Be³⁺ in a spherical cavity with a harmonic potential: local-energy bounds

In atomic units, H = −½∇² − 4/r + 0.125r² acts in the 3D continuum region r < 1.5, with ψ = 0 at r = 1.5. Bound E, the second level with ℓ = 0, from both sides. Levels are counted within that sector.

Bounds, including intermediate ones, are rounded outwards (lower ones down, upper ones up). Gaps and shortfalls come from the printed numbers.

The term 0.125r² is at least 0. Removing the wall at r = 1.5 lowers every level, to the Coulomb level n = 2, so E ≥ −4²/(2·2²) = −2.000. A share 0.95 of the kinetic energy holds −4/r above its level n = 1, −8/0.95. The other 0.05 sees the empty cavity, whose second level exceeds 8.772, so E ≥ 0.05·8.772 − 8/0.95 ≥ −7.983. The tangent 4/r ≤ (1/8)/r² + 32 turns the empty cavity's Bessel order 1/2 into 0. That function's second positive zero exceeds 5.52, so E ≥ 5.52²/4.5 − 32 ≥ −25.23.

Put r = 1.5x and write the radial function as f(x). On 0 < x < 1,
  Hf = [−64x f″ − 128f′ − (768 − 81x³)f]/(288x).
The boundary condition is f(1) = 0. Any such f with one simple node and a bounded local energy e = Hf/f is the second eigenfunction of H − e, with eigenvalue 0, so E lies between the extremes of e. The node is put at x = 3/10. For e to stay finite, f needs f′(0) = −6f(0) (the cusp), f″(1) = −2f′(1) and f″(3/10) = −(20/3)f′(3/10).

Degree 5 allows:
  f = (1 − x)(3 − 10x)(387 − 645x + 395x² − 88x³) = 1161 − 6966x + 13440x² − 11849x³ + 5094x⁴ − 880x⁵,
  f′ = −6966 + 26880x − 35547x² + 20376x³ − 4400x⁴,
  f″ = 26880 − 71094x + 61128x² − 17600x³,
  288x·Hf = 188928x − 1221888x² + 2673753x³ − 2786838x⁴ + 1764480x⁵ − 959769x⁶ + 412614x⁷ − 71280x⁸,
  e = (20992 − 44800x + 32977x² − 17415x³ + 10665x⁴ − 2376x⁵)/(37152 − 61920x + 37920x² − 8448x³).
Expand both polynomials in x^j(1 − x)^(5 − j):
j | numerator | denominator | ratio
0 | 20992 | 37152 | 0.565
1 | 60160 | 123840 | 0.486
2 | 63697 | 161760 | 0.394
3 | 22636 | 105312 | 0.215
4 | 526 | 34944 | 0.015
5 | 43 | 4704 | 0.009
The denominators are positive, so f has no other zero and e is a weighted mean of the ratios. Rows 5 and 0, rounded outwards, prove 0.009 ≤ E ≤ 0.566.

The next level in the sector is Δ ≈ 9.91 higher. Polynomials that share a numerical solution's node, near x = 0.3025, are fitted to flatten e about its energy. Checked exactly, they give:
degree | lower | upper | gap/Δ | seconds
7 | 0.2997 | 0.3078 | 8.2e-4 | 0.01
9 | 0.302634 | 0.302706 | 7.3e-6 | 0.02
11 | 0.30266633 | 0.30266658 | 2.5e-8 | 0.02

At E ≈ 0.3027 the eigenfunction's series begins 1 − 6x + 11.8x² − 11.1x³ + 5.92x⁴ − 2.12x⁵, and f/1161 begins 1 − 6x + 11.6x² − 10.2x³ + 4.39x⁴ − 0.758x⁵. The printed f of degree 5 has ⟨r⟩ ≈ 0.8217, against 0.8253 for the eigenfunction (both uncertified). Its bounds are 0.056 Δ apart, while its mean energy is only 9.4e-5 Δ above E (from unrounded values). With the node held at 3/10, the fit of degree 11 gives only 0.23 ≤ E ≤ 0.57, a gap of 0.034 Δ. The comparison bounds fall short of the best upper bound by 0.23 Δ (free atom), 0.84 Δ (shared kinetic energy) and 2.6 Δ (inverse-square tangent).

Local-energy bounds on the lowest level at four values of ℓ:
ℓ | lower | upper
0 | −7.9660 | −7.9659
1 | −0.8069 | −0.8068
2 | 2.9974 | 2.9975
3 | 6.8743 | 6.8744
So E lies above the lowest levels of ℓ = 0 and 1, and below every level of ℓ = 2 and 3.